Building Bazley's bound for ¹A₁′, ³E′ and ¹E′ in two electrons on three charges 3/2 (equilateral triangle, R = 1 bohr)

Two electrons move in the continuum around fixed point charges: X(1), X(2) and X(3) form an equilateral triangle of side R, where R = 1. In atomic units Ĥ = h₁ + h₂ + 1/r₁₂, with h = −∇²/2 − (3/2)/r_X(1) − (3/2)/r_X(2) − (3/2)/r_X(3). Energies omit the Coulomb energy among the centres, 3·(9/4)/1 = 6.75. The point group is D3h, with X(1) at (0.58, 0, 0), X(2) at (−0.29, 0.50, 0) and X(3) at (−0.29, −0.50, 0). In each of the sectors ¹A₁′ (totally symmetric), ³E′ (transforming like x) and ¹E′, the levels are E₀ ≤ E₁ ≤ …, with each multiplet counted once. Which configurations carry the lower bound on E₀?

Bounds are rounded outwards (lower ones down, upper ones up). Gaps and percentages come from the printed numbers.

The states of h below −0.48 are counted by the eigenvalues above 1 of its Birman–Schwinger kernel. Expanding that in 1518 Sturmians, with a bound on the rest, shows that eigenvalue number 31 is at most 0.938, so there are only 30: 7×a₁′ + 6×e′ + 4×a₂″ + 3×e″ + a₂′. Gaussian orbitals |i⟩ approximate those, and 2×e′ + e″ + 2×a₁′ + a₂″ more, marked °, allow for correlation. Bounds on their residuals prove h ≥ Σ eᵢ|i⟩⟨i| − 0.48(1 − P), where P projects on all 39. These are the main ones used below, with their radius about the centre of charge and their e:

orbital | √⟨r²⟩ | e
1a₁′ | 0.811 | −4.591
1e′ | 1.24 | −2.587
2a₁′ | 2.19 | −1.650
2e′ | 2.5 | −1.195
3e′ | 3.0 | −1.098
3a₁′ | 2.6 | −1.088
4a₁′ | 4.3 | −0.839
4e′ | 4.9 | −0.662
6e′ | 5.5 | −0.618
7a₁′ | 7.1 | −0.507
7e′° | 2.4 | −0.185
8e′° | 2.6 | −0.107
9a₁′° | 2.9 | 0.063

Without repulsion a configuration has its bare energy, the sum of its e. A state with an electron outside P is only known to lie above −4.591 − 0.48 = −5.071, a ceiling on every bound from these orbitals. Bazley's projection restores part of the repulsion: by Cauchy–Schwarz, 1/r₁₂ is at least the operator that is (Q r₁₂ Q)⁻¹ on a set Q of configurations and 0 elsewhere, so that replacement lowers every level. A bound is set either by an eigenvalue of the matrix inside Q or by something left outside. Q starts from the lowest configuration. Each later step adds the lowest one outside if that holds the bound down, and otherwise the one that gains most at that step. The first few give a certificate: with their bare energies D on a diagonal and a rounded matrix M ≥ Q r₁₂ Q, completing squares in D + M⁻¹ − x leaves as many negative ones as there are eigenvalues below x. That is done with the exact M⁻¹ and shown rounded, without terms under 0.0005, and rounding M and x can leave it a little below the table's row for the same configurations. The conclusions use each table's last row, and not these short certificates.

¹A₁′ has 9·10/2 (a₁′⊗a₁′) + 8·9/2 (e′⊗e′) + 5·6/2 (a₂″⊗a₂″) + 4·5/2 (e″⊗e″) + 1·2/2 (a₂′⊗a₂′) = 107 configurations. From above, 128 correlated Gaussians give −8.0282, which leaves 1.1538 to recover from bare (1a₁′)².

added to Q | its bare energy | bound set by | E₀ ≥ | recovered
(1a₁′)² | −4.591 − 4.591 = −9.182 | Q's matrix | −8.227 | 82.8%
(1e′)² | −2.587 − 2.587 = −5.174 | Q's matrix | −8.196 | 85.5%
1a₁′ 2a₁′ | −4.591 − 1.650 = −6.241 | Q's matrix | −8.174 | 87.4%
1a₁′ 9a₁′° | −4.591 + 0.063 = −4.528 | Q's matrix | −8.161 | 88.5%
1a₁′ 4a₁′ | −4.591 − 0.839 = −5.430 | Q's matrix | −8.151 | 89.4%
1a₁′ 7a₁′ | −4.591 − 0.507 = −5.098 | Q's matrix | −8.140 | 90.3%
1e′ 8e′° | −2.587 − 0.107 = −2.694 | Q's matrix | −8.133 | 90.9%
all 107 |  | Q's matrix | −8.082 | 95.3%

For the first three, with x = −8.175:

rows of M | rows of M⁻¹, to four decimals | diagonal of D + M⁻¹ − x
1.048  −0.250  −0.273 | 1.0190  0.1482  0.1129 | 0.0120
−0.250  1.538  0.238 | 0.1482  0.6831  −0.0568 | 3.6841
−0.273  0.238  2.151 | 0.1129  −0.0568  0.4855 | 2.4195

The quadratic form is about 3.684(v₂ + 0.040v₁ − 0.015v₃)² + 2.419(v₃ + 0.048v₁)² + 0.0005v₁². Outside Q nothing is below 1a₁′ 3a₁′ at −5.679, so E₀ ≥ −8.175, against the table's −8.174.

³E′ has 9·8 (a₁′⊗e′) + 8·7/2 (e′⊗e′) + 8·1 (e′⊗a₂′) + 5·4 (a₂″⊗e″) + 4·3/2 (e″⊗e″) = 134 configurations. From above, 128 correlated Gaussians give −6.4486, which leaves 0.7294 to recover from bare 1a₁′ 1e′.

added to Q | its bare energy | bound set by | E₀ ≥ | recovered
1a₁′ 1e′ | −4.591 − 2.587 = −7.178 | Q's matrix | −6.526 | 89.4%
1e′ 2a₁′ | −2.587 − 1.650 = −4.237 | Q's matrix | −6.515 | 90.9%
1a₁′ 3e′ | −4.591 − 1.098 = −5.689 | Q's matrix | −6.508 | 91.9%
1a₁′ 8e′° | −4.591 − 0.107 = −4.698 | Q's matrix | −6.503 | 92.5%
1a₁′ 6e′ | −4.591 − 0.618 = −5.209 | Q's matrix | −6.499 | 93.1%
1e′ 9a₁′° | −2.587 + 0.063 = −2.524 | Q's matrix | −6.495 | 93.6%
1e′ 4a₁′ | −2.587 − 0.839 = −3.426 | Q's matrix | −6.492 | 94.0%
all 134 |  | Q's matrix | −6.461 | 98.3%

For the first three, with x = −6.509:

rows of M | rows of M⁻¹, to four decimals | diagonal of D + M⁻¹ − x
1.533  −0.274  −0.252 | 0.6743  0.0722  0.0551 | 0.0053
−0.274  2.444  0.149 | 0.0722  0.4182  −0.0153 | 2.6902
−0.252  0.149  2.886 | 0.0551  −0.0153  0.3521 | 1.1721

The quadratic form is about 2.690(v₂ + 0.027v₁ − 0.006v₃)² + 1.172(v₃ + 0.047v₁)² + 0.0007v₁². Outside Q nothing is below 1a₁′ 2e′ at −5.786, so E₀ ≥ −6.509, against the table's −6.508.

¹E′ has 9·8 (a₁′⊗e′) + 8·9/2 (e′⊗e′) + 8·1 (e′⊗a₂′) + 5·4 (a₂″⊗e″) + 4·5/2 (e″⊗e″) = 146 configurations. From above, 128 correlated Gaussians give −6.1665, which leaves 1.0115 to recover from bare 1a₁′ 1e′.

added to Q | its bare energy | bound set by | E₀ ≥ | recovered
1a₁′ 1e′ | −4.591 − 2.587 = −7.178 | Q's matrix | −6.330 | 83.8%
1a₁′ 3e′ | −4.591 − 1.098 = −5.689 | Q's matrix | −6.313 | 85.5%
1a₁′ 8e′° | −4.591 − 0.107 = −4.698 | Q's matrix | −6.295 | 87.3%
1a₁′ 6e′ | −4.591 − 0.618 = −5.209 | Q's matrix | −6.282 | 88.6%
1e′ 2e′ | −2.587 − 1.195 = −3.782 | Q's matrix | −6.274 | 89.4%
1e′ 7e′° | −2.587 − 0.185 = −2.772 | Q's matrix | −6.265 | 90.3%
1e′ 4e′ | −2.587 − 0.662 = −3.249 | Q's matrix | −6.258 | 91.0%
all 146 |  | Q's matrix | −6.217 | 95.0%

For the first three, with x = −6.296:

rows of M | rows of M⁻¹, to four decimals | diagonal of D + M⁻¹ − x
1.180  −0.320  −0.227 | 0.9035  0.1193  0.1231 | 0.0215
−0.320  2.868  −0.431 | 0.1193  0.3756  0.0907 | 0.9826
−0.227  −0.431  2.083 | 0.1231  0.0907  0.5123 | 2.1103

The quadratic form is about 2.110(v₃ + 0.058v₁ + 0.043v₂)² + 0.979(v₂ + 0.117v₁)² + 0.0010v₁². Outside Q nothing is below 1a₁′ 2e′ at −5.786, so E₀ ≥ −6.296, against the table's −6.295.

Taking out of the full Q every configuration with an orbital of one symmetry lowers the bounds by:

orbitals | ¹A₁′ | ³E′ | ¹E′
a₁′ | 1.100 (to bare (1a₁′)²) | 0.717 (to bare 1a₁′ 1e′) | 0.961 (to bare 1a₁′ 1e′)
e′ | 0.060 | 0.717 (to bare 1a₁′ 1e′) | 0.961 (to bare 1a₁′ 1e′)
a₂″ | 0.016 | 0.004 | 0.011
e″ | 0.002 | 0.004 | 0.011
a₂′ | under 0.001 | under 0.001 | under 0.001

The full bounds took 37 s. In the vector that attains each (uncertified), the slack comes from the projected repulsion and from replacing h by e. Those two parts reach from the unrounded bound up to that vector's own true energy, and so need not add up to the gap to the Gaussians' upper bound. That gap is also given relative to the ionization energy (the ion's ground energy, from a separate trial function, less this level's upper bound: −4.590 + 8.028 = 3.438 for ¹A₁′, −4.590 + 6.448 = 1.858 for ³E′, −4.590 + 6.166 = 1.576 for ¹E′).

sector | leading weights | true − projected repulsion | ⟨h₁ + h₂⟩ − bare | gap
¹A₁′ | (1a₁′)² 0.986, 1a₁′ 2a₁′ 0.0064, (1e′)² 0.0033 | 1.1067 − 1.0489 = 0.0578 | 0.0037 | 0.0538 (1.6%)
³E′ | 1a₁′ 1e′ 0.988, 1a₁′ 3e′ 0.0047, 1a₁′ 2e′ 0.0018 | 0.7028 − 0.6928 = 0.0100 | 0.0042 | 0.0124 (0.67%)
¹E′ | 1a₁′ 1e′ 0.952, 1a₁′ 3e′ 0.024, 1a₁′ 2e′ 0.0086 | 0.9249 − 0.8746 = 0.0503 | 0.0127 | 0.0505 (3.2%)